Free energy of a mixed-spin Heisenberg cluster of seven sites

Quantum spins a, b, c, d, e, g of size 1 and f of size 3/2 have H = ΣJ S·S′ = −2 (a·b + a·e + b·c + b·g + c·d + d·e) + a·f + c·f + d·f + e·f. With ħ and Boltzmann's constant 1, bound F = −T ln Z at T = 3.

Bounds are rounded outwards (lower ones down, upper ones up), and the gaps between them come from the printed numbers.

There are 3⁶ × 4 = 2916 states. With X = S(S + 1) = 2 and 15/4, the means mₙ of Hⁿ over them are m₁ = 0, m₂ = ΣJ²XX′/3 = (6×4×2² + 4×2×(15/4))/3 = 42 and, with three triangles, aef, cdf and def, m₃ = (2/3)ΣΠ(JX) − ΣJ³XX′/6 = (2/3)(−3×30) − (−162)/6 = −33. Exact integer traces give the next ones as 89869/18, −1574875/108, 197171735/216, −6867563633/1296.

Adding angular momenta, −2 b·(a + g) ≥ −4, −2 e·(a + d) ≥ −4, f·(a + c + d + e) ≥ −15/2 and −2 c·(b + d) ≥ −4, so H ≥ −39/2. Likewise −2 b·(a + g) ≤ 6, −2 e·(a + d) ≤ 6, f·(a + c + d + e) ≤ 6 and −2 c·(b + d) ≤ 6, so H ≤ 24.

Z/2916 is the mean over the spectrum of φ(x) = exp(−(1/3)x), whose derivatives alternate in sign. A Gauss, Radau or Lobatto rule replaces the spectrum by a few weighted nodes with the same first K moments. It fixes none, one or both of those two ends as nodes, and the others are the roots of an orthogonal polynomial. By Hermite's remainder it overestimates Z if it has a node at −39/2, and otherwise underestimates it.
K = 2: Radau gives (56/563) φ(−39/2) + (507/563) φ(28/13) ≈ 66.160 + 0.439, so F ≥ −36.530.
   Radau gives (96/103) φ(−7/4) + (7/103) φ(24) ≈ 1.670 + 2×10⁻⁵, so F ≤ −25.472.
K = 3: Lobatto gives 0.06259 φ(−39/2) + 0.9062 φ(37/71) + 0.03117 φ(24) ≈ 41.63 + 0.76 + 1×10⁻⁵, so F ≥ −35.175.
   Gauss, from the roots of 14x² + 11x − 588, gives 0.469746 φ(−6.88549) + 0.5303 φ(6.100) ≈ 4.6627 + 0.0694, so F ≤ −28.597.
K = 4: Radau, from the roots of 81378x² − 310787x − 2610772, gives 0.023467 φ(−39/2) + 0.60597 φ(−4.0678) + 0.3706 φ(7.887) ≈ 15.609 + 2.351 + 0.027, so F ≥ −32.603.
   Radau, from the roots of 34830x² + 142667x − 1261084, gives 0.352957 φ(−8.40425) + 0.6380 φ(4.308) + 0.009079 φ(24) ≈ 5.812 + 0.152 + 3×10⁻⁶, so F ≤ −29.291.
K = 5: Lobatto, from the roots of x² − 0.97516x − 33.564, gives 0.017376 φ(−39/2) + 0.5095 φ(−5.326) + 0.4691 φ(6.302) + 0.004010 φ(24) ≈ 11.558 + 3.007 + 0.057 + 1×10⁻⁶, so F ≥ −31.982.
   Gauss, from the roots of x³ + 2.895x² − 116.6x − 88.61, gives 0.14084 φ(−11.998) + 0.6390 φ(−0.7496) + 0.22013 φ(9.852) ≈ 7.684 + 0.820 + 0.008, so F ≤ −30.358.
K = 6: Radau, from the roots of x³ − 4.22037x² − 89.4239x + 139.682, gives 0.0098895 φ(−39/2) + 0.270438 φ(−8.40181) + 0.5754 φ(1.494) + 0.1443 φ(11.13) ≈ 6.5779 + 4.4499 + 0.3497 + 0.0035, so F ≥ −31.230.
   Radau, from the roots of x³ + 6.885813x² − 100.2542x − 233.0869, gives 0.09943985 φ(−13.15857) + 0.59696 φ(−2.1125) + 0.3021 φ(8.385) + 0.001526 φ(24) ≈ 7.9884 + 1.2071 + 0.0185 + 5×10⁻⁷, so F ≤ −30.596.

Twenty traces took 5 s. Gaps are relative to −T ln 2916 − F, which is 7.01 at the last row's midpoint, and some odd K are skipped.
K | F ≥ | F ≤ | gap
6 | −31.230 | −30.596 | 9.0%
7 | −31.095 | −30.854 | 3.4%
8 | −30.978 | −30.900 | 1.1%
9 | −30.961 | −30.938 | 0.33%
10 | −30.9499 | −30.9436 | 0.090%
12 | −30.94787 | −30.94751 | 0.0051%
14 | −30.947758 | −30.947743 | 0.00021%
15 | −30.9477542 | −30.9477515 | 3.9×10⁻⁵%
For the lower bound at K = 6, the bond-by-bond floor −22 gives −31.490, and the floor −19.31 from a certified diagonalization gives −31.212.

The susceptibility has χT = tr M²e^(−H/T)/Z, with M = ΣSᶻ. The same rules bound that trace, on the spectrum weighted by M², and it is divided by the opposite bound on Z. The mean of M² over all states is ΣX/3 = 21/4, that of M²H is (2/9)ΣJXX′ = −4, and higher powers of H give 11743/54, −71171/108, 17579117/648, −664039867/3888. With K = 12:
T | F ≥ | F ≤ | χT ≥ | χT ≤
12 | −97.517 | −97.516 | 5.573 | 5.574
6 | −51.461 | −51.460 | 5.891 | 5.892
3 | −30.948 | −30.947 | 6.564 | 6.567
3/2 | −23.57 | −23.52 | 7.25 | 7.65
3/4 | −21.25 | −20.88 | 5.21 | 12.53